Closed walks for free fermions on an infinite decorated chain of five sites per cell

Each site has one fermion mode, and the number of particles is free. H is the sum of h over all shifts of the site numbers by multiples of 5. Enclose the ground-state energy per cell, e₀, for
  (a) h = (−2c₁†c₃ − c₁†c₄ − c₁†c₇ − 2c₂†c₅ − c₃†c₄ + c₃†c₅ + c₃†c₆ + c₄†c₈ − 2c₄†c₁₀ + h.c.) − c₁†c₁ − c₂†c₂ + c₃†c₃ + c₄†c₄ − c₅†c₅
  (b) h = (−c₁†c₃ − c₁†c₄ − c₁†c₇ − c₂†c₅ + c₃†c₄ + c₃†c₅ − c₃†c₆ + c₄†c₈ − c₄†c₁₀ + h.c.)
  (c) h = (−c₁†c₃ − c₁†c₄ − 3c₁†c₇ − 3c₂†c₅ − 3c₃†c₄ − 2c₃†c₅ − 2c₃†c₆ − 3c₄†c₈ − 3c₄†c₁₀ + h.c.) + c₁†c₁ + c₂†c₂ + c₃†c₃ + c₄†c₄ + c₅†c₅

Bounds, including intermediate ones, are rounded outwards (lower ones down, upper ones up). Percentages come from the rounded numbers as printed.

(a) Let T be the one-particle matrix, with traces per cell. Filling its negative levels gives e₀ = (tr T − S)/2, with S = tr |T|. S is bounded through the traces of powers of T, which are sums over closed walks. Here tr T = −1. Applied to each site's unit vector, T, T² and T³ give the nonzero amplitudes (with × marking repeats)
  site 1: {−2, −1 ×3, 1}, {−3, −2 ×3, −1, 1 ×3, 2 ×2, 4, 8}, {−24, −18, −16, −14, −13, −3 ×2, −2, −1 ×3, 2, 3, 4, 5 ×2, 6, 9 ×2, 17}
  site 2: {−2, −1 ×2}, {−2, −1, 2 ×2, 4, 5, 6}, {−28, −18, −16, −9, −7, −2, −1 ×2, 1, 2 ×3, 3, 6, 7}
  site 3: {−2, −1, 1 ×4}, {−3 ×2, −2 ×2, −1 ×3, 1, 2 ×2, 9}, {−24, −17, −9, −7, −3 ×3, −1 ×2, 1, 2, 4, 5, 7, 9, 15, 17 ×2}
  site 4: {−2, −1 ×2, 1 ×2}, {−3, −1 ×4, 1 ×2, 2, 5, 8}, {−27, −17, −16, −9, −3, −1 ×5, 2 ×5, 3 ×3, 4 ×2, 17}
  site 5: {−2 ×2, −1, 1}, {−2 ×2, −1, 1 ×2, 2, 4 ×2, 10}, {−28, −27, −22, −13, −9, −3 ×2, −1 ×2, 2 ×4, 3, 4, 9, 15}
Their squared norms add up to tr T² = 8 + 6 + 9 + 8 + 10 = 41, tr T⁴ = 113 + 90 + 119 + 108 + 147 = 577 and tr T⁶ = 2112 + 1607 + 2003 + 1737 + 2614 = 10073. By Hölder's inequality, √((tr T²)³/tr T⁴) ≤ S ≤ √(n tr T²) for n sites. That is √(41³/577) ≤ S ≤ √(5·41), or 10.9291 ≤ S ≤ 14.3179.

By the rows' sums of absolute values, every level has a size x between 0 and 7. Sum over the levels a polynomial that is nonnegative there, and whose only odd power is x:
  (2x − 5)²(7 − x)(x + 12) = −4x⁴ + 411x² − 1805x + 2100, so S ≤ (−4·577 + 411·41 + 2100·5)/1805 ≤ 13.8743
  (x² − 6x + 8)²(x² + 12x + 44) = x⁶ − 48x⁴ + 1200x² − 3456x + 2816, so S ≤ (10073 − 48·577 + 1200·41 + 2816·5)/3456 = 1691/128 ≤ 13.2110
Finally, e₀ = (−1 − S)/2.

Hence −7.1055 ≤ e₀ ≤ −5.9645, a gap of 21% of the upper bound's depth below the spectrum's mean (at −1/2). A grid of wavevectors gives −6.736 (uncertified).

(b) Here tr T = 0. Applied to each site's unit vector, T, T² and T³ give the nonzero amplitudes
  site 1: {−1 ×4}, {−2, −1 ×6, 1 ×2, 2, 4}, {−9 ×2, −8, −6, −2 ×2, −1 ×2, 1 ×6, 2 ×3}
  site 2: {−1 ×2}, {−1, 1 ×2, 2 ×2}, {−6, −5, −1 ×2, 1 ×4, 2 ×3}
  site 3: {−1 ×2, 1 ×3}, {−1 ×6, 1 ×4, 2 ×2, 5}, {−9 ×2, −2 ×2, 1 ×4, 2 ×5, 7, 9 ×2}
  site 4: {−1 ×2, 1 ×2}, {−2, −1 ×3, 1 ×6, 2, 4}, {−8, −7, −2, −1 ×3, 1 ×7, 2 ×3, 9 ×2}
  site 5: {−1 ×2, 1}, {−1 ×4, 1 ×2, 2, 3}, {−7, −5, −2 ×2, −1 ×3, 1 ×5, 2, 7}
So tr T² = 4 + 2 + 5 + 4 + 3 = 18, tr T⁴ = 32 + 11 + 43 + 33 + 19 = 138 and tr T⁶ = 290 + 79 + 405 + 301 + 143 = 1218. By Hölder's inequality, √(18³/138) ≤ S ≤ √(5·18), or 6.5008 ≤ S ≤ 9.4869.

Now x ≤ 5:
  (2x − 3)²(5 − x)(x + 8) = −4x⁴ + 187x² − 507x + 360, so S ≤ (−4·138 + 187·18 + 360·5)/507 = 1538/169 ≤ 9.1006
  (x² − 4x + 3)²(x² + 8x + 19) = x⁶ − 23x⁴ + 235x² − 384x + 171, so S ≤ (1218 − 23·138 + 235·18 + 171·5)/384 = 1043/128 ≤ 8.1485
  x(2x − 5)²(5 − x)(8x² + 80x + 225) = −32x⁶ + 1300x⁴ − 18125x² + 28125x, so S ≥ (32·1218 − 1300·138 + 18125·18)/28125 ≥ 6.6071
Finally, e₀ = −S/2.

Hence −4.0743 ≤ e₀ ≤ −3.3035, a gap of 23% of the upper bound's depth below the spectrum's mean (at 0). A grid of wavevectors gives −3.752.

(c) Here tr T = 5. Applied to each site's unit vector, T, T² and T³ give the nonzero amplitudes
  site 1: {−3, −2, −1 ×2, 1}, {−6, −4, 1 ×2, 2 ×3, 3, 4, 6, 9, 12, 16}, {−91, −90, −63, −53, −27, −26, −22, −12 ×2, −11, −6 ×4, −3 ×2, 6, 10, 21, 40}
  site 2: {−3 ×2, 1}, {−6 ×2, 3, 6 ×2, 12, 19}, {−111, −90, −27 ×2, −18 ×3, −12 ×3, −6 ×2, 9, 18, 55}
  site 3: {−3 ×2, −2 ×2, −1, 1}, {−5, −4, 1, 2, 3 ×2, 5, 6 ×2, 9, 11 ×2, 28}, {−150, −135, −91, −69, −53, −33, −27 ×2, −26, −24, −22 ×2, −18, −7, −6 ×2, 6 ×2, 18, 40}
  site 4: {−3 ×3, −1, 1}, {−5, 1, 2, 6 ×2, 9 ×3, 12, 29}, {−150, −135, −123, −63, −33, −27 ×3, −18 ×2, −11 ×2, −6 ×2, −4, 6, 9, 10, 43}
  site 5: {−3 ×2, −2, 1}, {−6, 2, 4, 5, 6, 9, 12, 23}, {−123, −111, −69, −27 ×2, −24, −22, −18 ×2, −12, −11, −7, −6 ×2, −4, 21, 31}
So tr T² = 16 + 19 + 28 + 29 + 23 = 115, tr T⁴ = 608 + 658 + 1268 + 1330 + 871 = 4735 and tr T⁶ = 27796 + 26785 + 63784 + 66143 + 37181 = 221689. By Hölder's inequality, √(115³/4735) ≤ S ≤ √(5·115), or 17.9220 ≤ S ≤ 23.9792.

Now x ≤ 12:
  (2x − 9)²(12 − x)(x + 21) = −4x⁴ + 1251x² − 9801x + 20412, so S ≤ (−4·4735 + 1251·115 + 20412·5)/9801 ≤ 23.1594
  (x² − 9x + 16)²(x² + 18x + 97) = x⁶ − 114x⁴ + 6033x² − 23328x + 24832, so S ≤ (221689 − 114·4735 + 6033·115 + 24832·5)/23328 ≤ 21.4273
  x(x − 6)²(12 − x)(x² + 24x + 162) = −x⁶ + 234x⁴ − 18792x² + 69984x, so S ≥ (221689 − 234·4735 + 18792·115)/69984 ≥ 18.2152
Finally, e₀ = (5 − S)/2.

Hence −8.2137 ≤ e₀ ≤ −6.6076, a gap of 18% of the upper bound's depth below the spectrum's mean (at 5/2). A grid of wavevectors gives −7.876.